Handy–Bessis bounds for a symmetric top in the potential 12 cos²θ, with M = 1 and K = 1

A symmetric top, whose axis is at an angle θ to a field, has H = J² + V with V = 12 cos²θ. Energies are in units of the rotational constant B, and leave out the constant (A − B)K². The angular momentum is M = 1 about the field and K = 1 about the axis, and J is not truncated. Bound the lowest level of this sector, E₀.

Bounds, including derived ones, are rounded outwards (lower ones down, upper ones up). Widths and widening factors come from the printed numbers.

Let z = cos θ, with a prime for d/dz. The lowest state has no node, so μₜ = ∫zᵗ Gψ dz, with G = (1 + z), are the moments of a positive measure. For a test function Gh, (H − E)Gh = GR with
  R = (z² − 1)h″ + (4z − 2)h′ + (12z² + 2 − E)h.
At E = E₀, ∫GRψ dz = 0. Taking h = zᵗ gives
  12μₜ₊₂ + [(t + 1)(t + 2) − E]μₜ − 2tμₜ₋₁ − t(t − 1)μₜ₋₂ = 0
With μ₀ = 1, in terms of E and μ₁,
  μ₂ = (−2 + E)/12
  μ₃ = (2 − 6μ₁ + Eμ₁)/12
  μ₄ = (48 − 14E + E² + 48μ₁)/144
  μ₅ = (−52 + 8E + 192μ₁ − 26Eμ₁ + E²μ₁)/144
  μ₆ = (−1536 + 612E − 44E² + E³ − 2016μ₁ + 144Eμ₁)/1728

Their Hankel matrix must be positive, also when weighted by 1 − z². For instance,
  μ₂ − μ₁² = (−2 + E − 12μ₁²)/12 ≥ 0
  μ₂μ₄ − μ₃² = (−144 + 76E − 16E² + E³ + 192μ₁ − 432μ₁² + 144Eμ₁² − 12E²μ₁²)/1728 ≥ 0
Where that fails, some h has R > 0, which the integral above forbids at E₀. At E = 3,
  h = −z² − 20z + 30
  h′ = −2z − 20
  h″ = −2
  R = −12z⁴ − 240z³ + 351z² − 56z + 12
R is positive for −1 < z < 1, with minimum 9.6 at z ≈ 0.0877. As h > 0 too, the local energy E + R/h exceeds E, and E₀ > 3 (Barta).
At E = 4.846,
  h = −z⁶ − 100z⁵ + 177z⁴ + 290z³ − 540z² − 393z + 654.9
  h′ = −6z⁵ − 500z⁴ + 708z³ + 870z² − 1080z − 393
  h″ = −30z⁴ − 2000z³ + 2124z² + 1740z − 1080
  R = −12z⁸ − 1200z⁷ + 2072.846z⁶ − 223.4z⁵ − 997.742z⁴ + 262.66z³ + 131.64z² − 33.522z + 2.1546
R is positive for −1 < z < 1, with minimum 0.26 at z ≈ 0.111. Also h > 0, so E₀ > 4.846.
At E = 8,
  h = z² − 1
  h′ = 2z
  h″ = 2
  R = 12z⁴ − 8z² − 4z + 4
R is positive for −1 < z < 1, with minimum 0.15 at z ≈ 0.676. Here h < 0, so the local energy E + R/h is below E, and E₀ < 8.
At E = 4.88,
  h = z⁶ + 5z⁵ − 11z⁴ − 20z³ + 37.2z² + 26.2z − 44.3
  h′ = 6z⁵ + 25z⁴ − 44z³ − 60z² + 74.4z + 26.2
  h″ = 30z⁴ + 100z³ − 132z² − 120z + 74.4
  R = 12z⁸ + 60z⁷ − 80.88z⁶ − 66.4z⁵ + 90.08z⁴ − 14.736z² + 0.544z + 0.784
R is positive for −1 < z < 1, with minimum 0.044 at z ≈ 0.391. Here h < 0, so the local energy E + R/h is below E, and E₀ < 4.88.
The table has the best bounds found as more moments are used, each with an exactly checked h. Diagonalization guides the search for E. The interval's width is relative to the first excitation energy in this sector, E₁ − E₀ ≈ 6.34.

moments up to | matrix size | E₀ | width | seconds
z² | 2 | [1.9, 14.1] | 1.9 | 0.02
z⁴ | 3 | [3.6, 7.1] | 0.55 | 0.02
z⁶ | 4 | [4.65, 5.05] | 0.063 | 0.02
z⁸ | 5 | [4.849, 4.874] | 0.0039 | 0.03
z¹⁰ | 6 | [4.85981, 4.86068] | 1.4×10⁻⁴ | 0.03
z¹² | 7 | [4.860289, 4.860312] | 3.6×10⁻⁶ | 0.04
z¹⁴ | 8 | [4.86029899, 4.86029938] | 6.2×10⁻⁸ | 0.04

With moments up to z⁶: leaving out the matrix weighted by 1 − z² widens the interval to [4.64, 5.27], by a factor of 1.6.

Perturbation theory about the free top multiplies its lowest state by 1 + h₁ + h₂ + …, with
  h₁ = −1.2z − 1.2z²
  h₂ = (666z + 576z² + 900z³ + 450z⁴)/875
Its partial sums, of the terms as rounded, compare with the best bounds on E₀ as follows.

order | energy term | sum | (sum − nearer bound)/(E₁ − E₀)
0 and 1 | 6.8 | 6.800 | 0.31
2 | −2484/875 ≈ −2.839 | 3.961 | −0.14
3 | 6984/21875 ≈ 0.319 | 4.280 | −0.092
4 | ≈ 1.431 | 5.711 | 0.13
5 | ≈ −0.382 | 5.329 | 0.074
6 | ≈ −1.603 | 3.726 | −0.18

Let E* be the lowest level for M = 2. With test functions (1 − z)^(1/2) (1 + z)^(3/2) h,
  R = (z² − 1)h″ + (6z − 2)h′ + (12z² + 6 − E)h
  12μₜ₊₂ + [(t + 2)(t + 3) − E]μₜ − 2tμₜ₋₁ − t(t − 1)μₜ₋₂ = 0
  μ₂ = (−6 + E)/12
  μ₃ = (2 − 12μ₁ + Eμ₁)/12
  μ₄ = (144 − 26E + E² + 48μ₁)/144
At E = 8.04,
  h = z⁴ + z³ − 3.7z² − 2z + 5.53
  h′ = 4z³ + 3z² − 7.4z − 2
  h″ = 12z² + 6z − 7.4
  R = 12z⁶ + 12z⁵ − 10.44z⁴ − 10.04z³ + 4.108z² + 0.88z + 0.1188
R is positive for −1 < z < 1, with minimum 0.079 at z ≈ −0.0844. Also h > 0, so E* > 8.04.
At E = 8.24,
  h = −z⁴ − 10z³ + 22.5z² + 10z − 29.6
  h′ = −4z³ − 30z² + 45z + 10
  h″ = −12z² − 60z + 45
  R = −12z⁶ − 120z⁵ + 236.24z⁴ − 89.6z³ − 18.6z² + 7.6z + 1.304
R is positive for −1 < z < 1, with minimum 0.081 at z ≈ 0.498. Here h < 0, so the local energy E + R/h is below E, and E* < 8.24.
Moments up to z¹⁴ put E* in [8.13126133, 8.13126140], and E* − E₀ in [3.27096195, 3.27096241].